Uncertainty principles compared for a linear-plus-quadratic potential in five dimensions

(a) A particle in five dimensions has H = −∇² + V with V = r²/2 − 4r (ħ²/2m = 1). E₀ is its lowest energy with angular momentum ℓ = 2. Find which inequalities for the kinetic energy T bound E₀, and how well.
(b) As in (a), with V = r² − 4r.

Bounds are rounded outwards (lower ones down, upper ones up). Gaps and percentages come from the rounded numbers as printed.

(a) Writing ψ = r²Yf(r), with Y a spherical harmonic, makes f a radial function in 9 dimensions, with ∇²f = f″ + 8f′/r and weight r⁸.

The radial field r^q has divergence (q + 8)r^(q − 1), so Cauchy–Schwarz gives 4T⟨r^(2q)⟩ ≥ (q + 8)²⟨r^(q − 1)⟩². The power means ⟨r^k⟩^(1/k) grow with k.

Hardy, q = −1. T ≥ (49/4)⟨1/r²⟩, so H ≥ U = r²/2 − 4r + 49/(4r²), and
  r²(U + 73/10) = r⁴/2 − 4r³ + 73r²/10 + 49/4 = (1/2)(r² − 4r − 7/5)² + (7/10)(r − 4)² + 7/100 ≥ 0
gives E₀ ≥ −73/10 = −7.3.

Coulomb, q = 0. With s = 1/⟨1/r⟩, T ≥ 16/s². But ⟨r⟩ ≥ s points the wrong way for −4r, so the minimum of s²/2 − 4s + 16/s², about −7.094, is not shown to be a bound.

Heisenberg, q = 1. With s = √⟨r²⟩, T ≥ 81/(4s²), while ⟨r²⟩ = s² and ⟨r⟩ ≤ s. So ⟨H⟩ ≥ F = s²/2 − 4s + 81/(4s²), and
  s²(F + 172/25) = s⁴/2 − 4s³ + 172s²/25 + 81/4 = (1/2)(s² − 4s − 2)² + (22/25)(s − 50/11)² + 3/44 ≥ 0
gives E₀ ≥ −172/25 = −6.88.

Upper bound. The mean energy of any trial state is at least E₀. Take f = φ = r¹¹ e^(−7r/2), so that f′/φ = 11/r − 7/2. Averaging over the normalized φ², ⟨rⁿ⁺¹⟩/⟨rⁿ⟩ = (n + 31)/7, so ⟨1/r²⟩ = 49/870, ⟨1/r⟩ = 7/30, ⟨r⟩ = 31/7 and ⟨r²⟩ = 992/49. Then
  kinetic = ⟨49/4 − 77/r + 121/r²⟩ = 49/4 − 539/30 + 5929/870 = 637/580
  potential = ⟨r²/2 − 4r⟩ = 496/49 − 124/7 = −372/49
and E₀ ≤ 637/580 − 372/49 < −6.493.

So −6.880 ≤ E₀ ≤ −6.493, a gap of 26% of the height above the bottom of the well (1.48). Numerically (uncertified) E₀ ≈ −6.5166. On the same scale the lower bounds −7.300 and −6.880 miss it by 53% and 25%, and the upper by 1.6%.

(b) Hardy, q = −1. T ≥ (49/4)⟨1/r²⟩, so H ≥ U = r² − 4r + 49/(4r²), and
  r²(U + 11/6) = r⁴ − 4r³ + 11r²/6 + 49/4 = (r² − 2r − 7/4)² + (4/3)(r − 21/8)² ≥ 0
gives E₀ ≥ −11/6 > −1.834.

Coulomb, q = 0. With s = 1/⟨1/r⟩, T ≥ 16/s². But ⟨r⟩ ≥ s points the wrong way for −4r, so the minimum of s² − 4s + 16/s², about −1.322, is not shown to be a bound.

Heisenberg, q = 1. With s = √⟨r²⟩, T ≥ 81/(4s²), while ⟨r²⟩ = s² and ⟨r⟩ ≤ s. So ⟨H⟩ ≥ F = s² − 4s + 81/(4s²), and
  s²(F + 4/5) = s⁴ − 4s³ + 4s²/5 + 81/4 = (s² − 2s − 49/20)² + (17/10)(s − 49/17)² + 843/6800 ≥ 0
gives E₀ ≥ −4/5 = −0.8.

Upper bound. The state f = e^(−a²r²/2) has ⟨rⁿ⁺²⟩/⟨rⁿ⟩ = (n + 9)/(2a²) and ⟨r⟩ = 128/(35√π·a), and kinetic energy 9a²/2. So ⟨H⟩ = 9a²/2 + 9/(2a²) − 512/(35√π·a), which has a minimum near a = 0.748, and a = 3/4 gives E₀ ≤ 81/32 + 8 − 2048/(105√π) < −0.473.

So −0.800 ≤ E₀ ≤ −0.473, a gap of 9.3% of the height above the bottom of the well (3.50). Numerically (uncertified) E₀ ≈ −0.5039. On the same scale the lower bounds −1.834 and −0.800 miss it by 38% and 8.5%, and the upper by 0.88%.